CN¹²⁺ at a bond length of 2, lowest δ state: a lower bound from the local energy, built term by term

An electron moves around two fixed nuclei on the z axis: A, of charge 7, at z = −1, and B, of charge 6, at z = 1. Its distances are a from A and b from B. E is the lowest level with angular momentum 2 about the z axis. In atomic units, without the constant Coulomb energy between A and B,
  H = −∇²/2 + V, with V = −7/a − 6/b.
A large variational calculation gives E ≈ −5.60407 (computed), and the continuum for this symmetry starts at 0. The task is to prove a lower bound without a basis set.

Use the prolate spheroidal coordinates λ = (a + b)/2 and μ = (a − b)/2, and let p = λ² − μ², so that λ ≥ 1, −1 ≤ μ ≤ 1 and V = μ/p − 13λ/p. The lowest state is unique and has no nodes beyond those that its symmetry forces, so it is χ times a function of λ and μ, where χ = (x + iy)². As ∇²χ = 0, ∇²(χf) = χΔf, where Δf = ∇²f + 2∇χ·∇f/χ. Then
  |∇λ|² = (λ² − 1)/p, |∇μ|² = (1 − μ²)/p, ∇λ·∇μ = 0, Δλ = 6λ/p, Δμ = −6μ/p.

The local energy of φ = χ exp(−S) is
  W = Hφ/φ = V + ΔS/2 − |∇S|²/2.
For any state ψ of this form, integration by parts gives ⟨ψ|H − W|ψ⟩ = ∫|∇ψ − ψ∇φ/φ|²/2 ≥ 0, so E ≥ inf W (Barta's inequality). Here S must be finite inside the region. It may have cusps, but no kink across a surface, which would add a delta function to W. W is concave in the coefficients of S, so optimizing them is a convex problem with one constraint for each configuration, and only a few constraints are active. Adding a multiple of f to S changes W at the rate Δf/2 − ∇S·∇f. It can raise the best bound by at most its coefficient times the sum of these rates, weighted by the active constraints' Lagrange multipliers. Limits are for ε → 0⁺. Where W diverges, the constraint is that its leading coefficient is not negative, and the rates are those of that coefficient. The rates use the printed coefficients. Multipliers and optimized values are only computed. The multipliers add up to 1, apart from those where W diverges, and negligible ones are left out. “Proved” means that W ≥ the bound, with its denominators cleared, was verified rigorously for all configurations by Bernstein subdivision. Proved bounds are rounded down, and the gaps and their percentages come from the bounds and E as printed.

Start with S = αλ + βμ, for which
  W = −α²(λ² − 1)/(2p) − β²(1 − μ²)/(2p) + (3α − 13)λ/p + (1 − 3β)μ/p.
With β = 0.33 and α = 4.34, E ≥ −9.5 is proved, which leaves a gap of 3.9 to the computed E.
At the optimum, the active constraints are:
  (1) λ = 3, μ = 1 (on the axis, 2.0 from B): W = −α²/2 + 9α/8 − 3β/8 − 19/4, multiplier 1
  (2) λ = 1, μ = ε − 1 (at A): εW → 3α/2 + 3β/2 − 7, multiplier 1.2
  (3) λ = 1 + ε, μ = 1 (at B): εW → 3α/2 − 3β/2 − 6, multiplier 0.94
Constraint (1) lies on μ = 1, where
  W = −α²/2 + (1 − 3β)/(λ² − 1) + (3α − 13)λ/(λ² − 1).

Each new term comes from a scan of simple ones, with constants sized from the variational wave function. Every candidate in turn is added, with all the coefficients roughly optimized, and one is picked by how much of the gap it closes, with a penalty for a long Δf. The other candidates shown are sampled afterwards, favouring those that gain, but leaving out any that beat it or nearly tie. Pairs of the candidates shown are tried too, though some may be skipped. A pair is kept only if it looks clearly better than those tried that include the term picked and have no tiny coefficient. The search also tries dropping a term that it added earlier, or changing any constant in it. These tries are reported only when they are adopted.

Round 1. About 16 candidates are tried for a term γf, including these:
  f = 1/λ², Δf = −6(1/λ⁴ + 1/λ²)/p.
  f = μ³, Δf = 6(μ − 4μ³)/p.
  f = μ², Δf = 2(1 − 7μ²)/p.
  f = μ²/(0.5 + μ²), Δf = (2(1 − 7μ²)/(0.5 + μ²) + 2(11μ⁴ − 5μ²)/(0.5 + μ²)² + 8(μ⁴ − μ⁶)/(0.5 + μ²)³)/p.
With all the coefficients optimized again:
  f | rates at (1), (2), (3) | weighted sum | best γ | bound
  1/λ² | 0.28, −3, −3 | −6.1 | no gain (meaning under about 1% of what is left to gain)
  μ³ | −1.13, 4.5, −4.5 | 0.04 | no gain
  μ² | −0.75, −3, −3 | −7.2 | −0.88 | −5.7
  μ²/(0.5 + μ²) | −0.17, −0.67, −0.67 | −1.6 | −2.0 | −6.9
Keep μ², so that S = αλ + βμ + γμ².
With γ = −0.9, β = 0.56 and α = 3, E ≥ −5.722 is proved, which leaves a gap of 0.12.
At the optimum, the active constraints are:
  (1) λ = 1.62, μ = −0.47 (1.2 from A): multiplier 0.87
  (2) λ = 1.62, μ = 0.77 (0.85 from B): multiplier 0.13

Round 2. About 15 candidates are tried for a term δf, including these:
  f = μ³.
  f = ln(λ), Δf = (1/λ² + 5)/p.
  f = 1/λ².
  f = ln(λ² + μ²), Δf = 2(2 + 5λ² + 5μ²)/(λ² + μ²)².
With all the coefficients optimized again:
  f | rates at (1), (2) | weighted sum | best δ | bound
  μ³ | −0.37, −1.3 | −0.49 | −0.16 | −5.680
  ln(λ) | −0.13, −0.16 | −0.13 | −0.37 | −5.671
  1/λ² | 0.30, 0.35 | 0.31 | 0.095 | −5.692
  ln(λ² + μ²) | −0.15, −0.59 | −0.21 | −0.18 | −5.685
Keep ln(λ), so that S = αλ + βμ + γμ² + δ ln(λ).
With δ = −0.37, γ = −0.87, β = 0.53 and α = 3.22, E ≥ −5.674 is proved, which leaves a gap of 0.070.
At the optimum, the active constraints are:
  (1) λ = 1.73, μ = −0.47 (1.3 from A): multiplier 0.78
  (2) λ = 1.73, μ = 0.77 (0.96 from B): multiplier 0.15
  (3) λ = 1, μ = −0.47 (between A and B, 0.53 from A): multiplier 0.07
Constraint (3) lies on λ = 1, where
  W = γ + (3α + 3δ − 13)/(1 − μ²) + (1 − 3β)μ/(1 − μ²) − 6γμ²/(1 − μ²) − (β + 2γμ)²/2.

Round 3. About 13 candidates are tried for a term ηf, including these:
  f = ln(3 + λ² − μ²), Δf = (4(λ² − μ² − λ⁴ + μ⁴)/(3 + λ² − μ²)² − 2(2 − 7λ² − 7μ²)/(3 + λ² − μ²))/p.
  f = μ²/(0.5 + μ²).
  f = 1/λ².
  f = μ³.
  f = ln(2 + λ + μ), Δf = (6(λ − μ)/(2 + λ + μ) + (μ² − λ²)/(2 + λ + μ)²)/p.
  f = ln(5 + λ + μ), Δf = (6(λ − μ)/(5 + λ + μ) + (μ² − λ²)/(5 + λ + μ)²)/p.
With all the coefficients optimized again:
  f | rates at (1), (2), (3) | weighted sum | best η | bound
  ln(3 + λ² − μ²) | −0.21, −0.033, 1.9 | −0.036 | no gain
  μ²/(0.5 + μ²) | −0.18, −0.62, −0.63 | −0.28 | −0.11 | −5.647
  1/λ² | 0.35, 0.41, −7.7 | −0.20 | −0.053 | −5.664
  μ³ | −0.31, −1.1, −1.1 | −0.48 | −0.16 | −5.632
  ln(2 + λ + μ) | −0.0958, −0.282, 1.63 | −0.0029 | no gain
  ln(5 + λ + μ) | −0.0382, −0.163, 0.764 | −0.00077 | no gain
Keep μ³, so that S = αλ + βμ + γμ² + δ ln(λ) + ημ³.
With η = −0.16, δ = −0.38, γ = −0.93, β = 0.503 and α = 3.205, E ≥ −5.632 is proved, which leaves a gap of 0.028.
At the optimum, the active constraints are:
  (1) λ = 1.73, μ = 0.38 (1.4 from B): multiplier 0.54
  (2) λ = 1.73, μ = −0.56 (1.2 from A): multiplier 0.4
  (3) λ = 1, μ = −0.56 (between A and B, 0.44 from A): multiplier 0.06

Round 4. About 12 candidates are tried for a term ζf, including these:
  f = μ²/(0.05 + μ²), Δf = (2(1 − 7μ²)/(0.05 + μ²) + 2(11μ⁴ − 5μ²)/(0.05 + μ²)² + 8(μ⁴ − μ⁶)/(0.05 + μ²)³)/p.
  f = μ²/(0.5 + μ²).
  f = λμ, Δf = 0.
  f = ln(3 + λ² − μ²).
  f = ln(λ² + μ²).
With all the coefficients optimized again:
  f | rates at (1), (2), (3) | weighted sum | best ζ | bound
  μ²/(0.05 + μ²) | −1.1, −0.35, −1.4 | −0.82 | −0.0024 | −5.6299
  μ²/(0.5 + μ²) | −0.25, −0.33, −1.3 | −0.35 | −0.044 | −5.6200
  λμ | −0.65, 0.63, −1.4 | −0.18 | no gain
  ln(3 + λ² − μ²) | −0.17, −0.18, 2.4 | −0.020 | −0.22 | −5.6281
  ln(λ² + μ²) | −0.49, −0.51, 6.2 | −0.097 | no gain
Keep μ²/(0.5 + μ²), so that S = αλ + βμ + γμ² + δ ln(λ) + ημ³ + ζμ²/(0.5 + μ²).
With ζ = −0.04, η = −0.12, δ = −0.38, γ = −0.853, β = 0.532 and α = 3.2, E ≥ −5.6209 is proved, which leaves a gap of 0.017.
At the optimum, the active constraints are:
  (1) λ = 1.74, μ = −0.63 (1.1 from A): multiplier 0.477
  (2) λ = 1.73, μ = −0.05 (1.7 from A): multiplier 0.45
  (3) λ = 1, μ = 0.51 (between A and B, 0.49 from B): multiplier 0.07
  (4) λ = 1.74, μ = 0.51 (1.2 from B): multiplier 0.003

Round 5. About 11 candidates are tried for a term κf, including these:
  f = 1/λ².
  f = μ⁴/λ², Δf = 6(2μ²/λ² − μ⁴/λ⁴ − 7μ⁴/λ²)/p.
  f = λμ.
One more from the sample is left out, because its weighted sum of rates is unreliable.
With all the coefficients optimized again:
  f | rates at (1), (2), (3), (4) | weighted sum | best κ | bound
  1/λ² | 0.37, 0.32, −8.1, 0.35 | −0.25 | −0.053 | −5.6121
  μ⁴/λ² | 0.11, 0.0017, 0.16, 0.087 | 0.065 | no gain
  λμ | 0.85, −0.26, 0.47, −0.90 | 0.32 | no gain
Keep 1/λ², so that S = αλ + βμ + γμ² + δ ln(λ) + ημ³ + ζμ²/(0.5 + μ²) + κ/λ².
With κ = −0.05, ζ = −0.04, η = −0.12, δ = −0.555, γ = −0.852, β = 0.531 and α = 3.283, E ≥ −5.6125 is proved, which leaves a gap of 0.0084.

In all, S = 3.283λ + 0.531μ − 0.852μ² − 0.555 ln(λ) − 0.12μ³ − 0.04μ²/(0.5 + μ²) − 0.05/λ²
gives E ≥ −5.6125. The gap is 0.22% of the first one, and 0.15% of the binding energy. Optimized, all the terms give −5.6121, and leaving out one that was added earlier would give:
  without μ²: −6.88
  without ln(λ): −5.641
  without μ³: −5.639
  without μ²/(0.5 + μ²): −5.6237